A colour centre with 7 nuclei, in a field

An electron spin 1/2 has H = 20 Sᶻ + Σ A S·I (model values, MHz) with 2 × ¹³C (I = 1/2, A = 1), 2 × ¹³C (I = 1/2, A = −5), 2 × ¹³C (I = 1/2, A = −10) and 1 × ²⁹Si (I = 1/2, A = −15). Bound the lowest energy E at M = Sᶻ + Σ Iᶻ = −2 and 0.

Bounds are rounded outwards (lower ones down, upper ones up), and the pieces' minima and the coefficients in Hψ/ψ are rounded down. Gains and percentages come from the printed bounds.

A star of bonds has no sign problem, so by Perron–Frobenius each group's total spin K is maximal in the lowest state, K = (1, 1, 1, 1/2). Give each a piece A S·K + βSᶻ − μm, with m = Sᶻ + Kᶻ. These sum to H − μM if Σβ = 20 + 3μ, and then E ≥ μM + the sum of their minima. Their lower Breit–Rabi levels are −A/4 − μm − ½√(A²(K+½)² + 2Aβm + β²), or AK/2 ± β/2 − μm in the stretched states m = ±(K+½). With μ = 0, β = (20, 0, 0, 0) gives E ≥ −10.525 − 2.500 − 5.000 − 3.750 = −21.775 at every M.

Barta's bound is E ≥ min Hψ/ψ for any ψ > 0, with the off-diagonal elements made negative. View a group as 2K qubits with n up, and take ψ = Π zⁿ. To the diagonal energy, flip-flops add −Σ|A|z(2K − n)/2 with the electron up, and −Σ|A|n/(2z) with it down.

M = −2. The basis state Sᶻ = −1/2, Kᶻ = (1, −1, −1, −1/2) gives E ≤ −(20 + 1×1 + 5×1 + 10×1 + 15×1/2)/2 = −21.75. With μ = 0 the minima are:
  A = 1, β = 20, at m = 1/2: −0.25 − ½√(1.5² + 20 + 20²) ≥ −10.525
  A = −5, β = 0, at m = −3/2 (stretched): −2.5 + 0 ≥ −2.500
  A = −10, β = 0, at m = −3/2 (stretched): −5 + 0 ≥ −5.000
  A = −15, β = 0, at m = −1 (stretched): −3.75 + 0 ≥ −3.750
So E ≥ −10.525 − 2.500 − 5.000 − 3.750 = −21.775. With z = (21.86, 0.827, 0.9053, 0.9369), Hψ/ψ is at least:
  electron up, Σn = 1: −21.325 + 11.43n₁ − 0.433n₂ − 0.474n₃ − 0.474n₄, least at (0, 0, 1, 0): −21.799
  electron down, Σn = 2: −20.75 − 0.523n₁ − 0.523n₂ − 0.524n₃ − 0.506n₄, least at (0, 0, 2, 0): −21.798
So E ≥ −21.799 by Barta. Diagonalizing 13 states certifies [−21.7719978, −21.7719977], with ⟨Kᶻ⟩ ≈ (1.00, −1.00, −1.00, −0.50).

M = 0. The basis state Sᶻ = −1/2, Kᶻ = (1, 1, −1, −1/2) gives E ≤ −(20 + 1×1 − 5×1 + 10×1 + 15×1/2)/2 = −16.75. With μ = 2.07 the minima are:
  A = 1, β = 1.51, at m = 1/2: −0.25 − 1.035 − ½√(1.5² + 1.51 + 1.51²) ≥ −2.514
  A = −5, β = 10.64, at m = 1/2: 1.25 − 1.035 − ½√(7.5² − 53.2 + 10.64²) ≥ −5.177
  A = −10, β = 9.13, at m = −1/2: 2.5 + 1.035 − ½√(15² + 91.3 + 9.13²) ≥ −6.461
  A = −15, β = 4.93, at m = −1 (stretched): −3.75 − 2.465 + 2.07 ≥ −4.145
So E ≥ −2.514 − 5.177 − 6.461 − 4.145 = −18.297. With z = (4.492, 3.437, 1.549, 1.309), Hψ/ψ is at least:
  electron up, Σn = 3: −26.235 + 2.746n₁ + 6.092n₂ + 2.745n₃ + 2.317n₄, least at (0, 0, 2, 1): −18.428
  electron down, Σn = 4: −20.75 − 0.612n₁ + 1.772n₂ + 1.772n₃ + 1.77n₄, least at (2, 1, 0, 1): −18.432
So E ≥ −18.432 by Barta. Diagonalizing 26 states certifies [−18.01672, −18.01671], with ⟨Kᶻ⟩ ≈ (0.99, 0.40, −0.60, −0.36).

Each bound's distance from the upper end of E's enclosure, relative to that end's gain below the basis state. The last two bounds optimize a log ψ that is quadratic in the n's:
M | gain | pieces | Barta | quadratic, lower | quadratic, upper
−2 | 0.0219977 | 14% | 123% | −21.7719981 (<0.01%) | −21.7719977 (<0.01%)
0 | 1.26671 | 22% | 33% | −18.031 (1.1%) | −18.01641 (0.024%)